Glauber dynamics of the Ising model with mixed couplings on the stack of honeycomb layers

Every site of the stack of honeycomb layers (each site has 3 in-plane bonds and 2 interlayer bonds) has a spin + or −. A configuration's weight has a factor 10/9 per in-plane bond with equal spins and 1/4 per interlayer bond with equal spins. At rate 1 each site is redrawn given the rest. Bound the generator's least nonzero decay rate Δ, for all large periodic systems whose sides are multiples of 6 cells.

All bounds and ranges are rounded outwards (lower limits down, upper ones up).

Dobrushin's bound. A one-site difference between two coupled copies heals at rate 1. It spreads to a neighbour no faster than its influence, the total variation by which it changes that neighbour's law. So Δ ≥ 1 − Σ influence. Throughout, outside neighbours are treated as independent, even if shared or adjacent, which only adds cases. A site's law, as one neighbour (the partner) changes, with one row for each value of its odds:
other neighbours | odds +:− without the partner | P(+) if the partner is +, − | influence (decimals rounded up)
in-plane bond (largest only):
in-plane ++, interlayer ++ | 25:324 | 125/1583, 5/77 | 0.0141
in-plane ++, interlayer +− | 100:81 | 1000/1729, 10/19 | 90/1729
in-plane ++, interlayer −− | 1600:81 | 16000/16729, 160/169 | 0.0097
in-plane +−, interlayer ++ | 1:16 | 5/77, 9/169 | 152/13013
in-plane +−, interlayer +− | 1:1 | 10/19, 9/19 | 1/19
in-plane +−, interlayer −− | 16:1 | 160/169, 72/77 | 152/13013
in-plane −−, interlayer +− | 81:100 | 9/19, 729/1729 | 90/1729
in-plane −−, interlayer −− | 324:25 | 72/77, 1458/1583 | 0.0141
interlayer bond:
in-plane +++, interlayer + | 250:729 | 125/1583, 1000/1729 | 0.4995
in-plane +++, interlayer − | 4000:729 | 1000/1729, 16000/16729 | 0.3781
in-plane ++−, interlayer + | 5:18 | 5/77, 10/19 | 675/1463
in-plane ++−, interlayer − | 40:9 | 10/19, 160/169 | 1350/3211
in-plane +−−, interlayer + | 9:40 | 9/169, 9/19 | 1350/3211
in-plane +−−, interlayer − | 18:5 | 9/19, 72/77 | 675/1463
in-plane −−−, interlayer + | 729:4000 | 729/16729, 729/1729 | 0.3781
in-plane −−−, interlayer − | 729:250 | 729/1729, 1458/1583 | 0.4995
With the largest influences rounded up, 1 − (3·1/19 + 2·0.4995) is about −0.16, so it fails.

Pairs. Minus the generator is a sum H of projectors hₓ = 1 − (conditional average over site x), which commute unless adjacent, so H² ≥ H + Σ{h,h′} over bonds. Also {h,h′} ≥ −c(h + h′), with c the two sites' maximal correlation given the rest. The largest distinct values:
bond | their odds without each other | joint weights | c²
in-plane | 1:1, 1:1 | [[10,9], [9,10]] | 19²/(19·19·19·19) = 1/361
interlayer | 250:729, 250:729 | [[62500,729000], [729000,531441]] | 0.24941
So the largest c on each bond equals the largest influence, and this gains nothing on Dobrushin.

Clusters. A semidefinite program shares the products in H² among the bonds and the connected sets of k sites, so that each set's Σb{h,h′} + Σah is ≥ 0 for every boundary. Then Δ ≥ 1 − Σa, summed over the sets that contain a site.
k | shapes | boundary cases | Δ ≥ (each a constant) | Δ ≥ (each a depends on the neighbours) | unknowns in the latter | seconds
2 | 2 | 81 | fails (≈ −0.16) | fails (≈ −0.029) | 34 | 0.04
3 | 3 | 927 | fails (≈ −0.090) | fails (≈ −0.0028) | 163 | 1

Upper bound. Δ ≤ ⟨H²⟩/⟨H⟩ for any test function. Take Σεₓuₓ, with u = 1, −1 on +, − and ε changing sign across interlayer bonds only. With dₓ = hₓuₓ, the ratio is 1 + 2Σ_bonds Re(ε*ε′)⟨dd′⟩/Σ_sites |ε|²⟨d²⟩. Each average lies between its extremes over all boundary conditions of a surrounding patch:
patch | ⟨d²⟩ | ⟨dd′⟩ in-plane | ⟨dd′⟩ interlayer | Δ ≤
10 sites (0.03 s) | 0.287 to 0.642 | −0.0228 to −0.0045 | 0.127 to 0.259 | 0.584
14 sites (0.05 s) | 0.292 to 0.632 | −0.022 to −0.0046 | 0.132 to 0.249 | 0.561
20 sites (0.7 s) | 0.346 to 0.549 | −0.0212 to −0.0048 | 0.135 to 0.242 | 0.482
Per cell, the last is 1 + (−6·0.0048 − 4·0.135)/(2·0.549). So Δ ≤ 0.482, and none of these lower bounds is positive.